The mixture A₁₀B₆ in a three-dimensional trap, with Gaussian forces

Ten bosons A of mass 1 and six bosons B of mass 2 move in ℝ³, each with p²/2m + ½mx² (ħ = ω = 1). A pair at distance r has V = −0.1 exp(−r²) for AA, V = −0.1 exp(−r²) for AB and V = 0.2 exp(−r²) for BB. E is the ground-state energy.

Bounds, including those on the pairs' levels, are rounded outwards (lower ones down, upper ones up). The gap and percentages come from the printed numbers.

The total mass is 10 + 12 = 22. Post's identity makes H − 3/2 a sum of pair terms ½wp² + ½kr² + V, with k = mm′/22 and w = (m + m′)²/(22mm′). Bazley's projection certifies their levels.
pair | number | k | w | √(wk) | first order | level ≥
AA | 45 | 1/22 | 2/11 | 0.09091 | 0.1364 − 0.0192 | 0.1150
AB | 60 | 1/11 | 9/44 | 0.13636 | 0.2045 − 0.0253 | 0.1775
BB | 15 | 2/11 | 2/11 | 0.1818 | 0.2727 + 0.0707 | 0.3373
So E ≥ 1.5 + 45 × 0.1150 + 60 × 0.1775 + 15 × 0.3373 = 22.3845.

The internal kinetic energy of A₁₀ and B₆ can be reshared, since any normalized mix of pᵢ − P/N, pⱼ − P′/N′ and two species' relative momentum is conjugate to r, with P and P′ their total momenta. A share s from N bosons of total mass M gives like pairs w = 4s/M, and n unlike pairs √w = Σ√(s(N − 1)²/Mn) + √((M + M′)²/22MM′n). A gives 0.47 (was 5/11) to AA and 0.53 (was 6/11) to AB; B gives 0.62 (was 5/11) to AB and 0.38 (was 6/11) to BB (0.25 s to optimize).
pair | w, rounded down | √(wk) | first order | level ≥
AA | 0.47 × 2/5 ≥ 0.18800 | 0.09244 | 0.1387 − 0.0189 | 0.1177
AB | [√(0.53 × 27/200) + √(0.62 × 5/144) + √(11/3600)]² ≥ 0.22041 | 0.14155 | 0.2123 − 0.0245 | 0.1862
BB | 0.38 × 1/3 ≥ 0.12666 | 0.15175 | 0.2276 + 0.0805 | 0.3003
Now E ≥ 1.5 + 45 × 0.1177 + 60 × 0.1862 + 15 × 0.3003 = 22.4730.

From above take exp(−½Σar²), with a = 0.053 for AA, 0.1 for AB and 0.15 for BB. A pair has ⟨r²⟩ = (3/2)R and ⟨exp(−r²)⟩ = (1 + R)^(−3/2), where R is its resistance in a network of conductances a. Modes within A have stiffness 10 × 0.053 + 6 × 0.1 = 1.13 and within B have stiffness 10 × 0.1 + 6 × 0.15 = 1.9. Energies are rounded up.
pair | R | (3/4)a(1/m + 1/m′) | (3/4)kR | ⟨V⟩ | all such pairs
AA | 2/1.13 ≈ 1.7699 | 0.079500 | 0.060338 | −0.021692 | 5.316570
AB | (9/10)/1.13 + (5/6)/1.9 + 1/6.000 ≈ 1.401723 | 0.112500 | 0.095573 | −0.026866 | 10.872420
BB | 2/1.9 ≈ 1.05263 | 0.112500 | 0.143541 | 0.068009 | 4.860750
With the centre of mass, E ≤ 22.5498.

So 22.4730 ≤ E ≤ 22.5498. The gap 0.0768 is 2.1% of the trial state's Σ|⟨V⟩| = 3.61, and resharing closed 54% of Post's. Gaussians of the unrounded widths overshoot the reshared levels by totals of 0.0275 for AA, 0.0263 for AB and 0.0224 for BB, leaving 0.0006 for the trial state's extra kinetic energy and rounding. Attraction wins, as E is below the free 24.

Changing only AB gives:
V for AB | A's share to AB | Post | reshared | upper
0.1 exp(−r²) | 0.43 | 25.426 | 25.540 | 25.612
−0.05 exp(−r²) | 0.5 | 23.218 | 23.295 | 23.349
−0.2 exp(−r²) | 0.57 | 20.554 | 20.749 | 20.880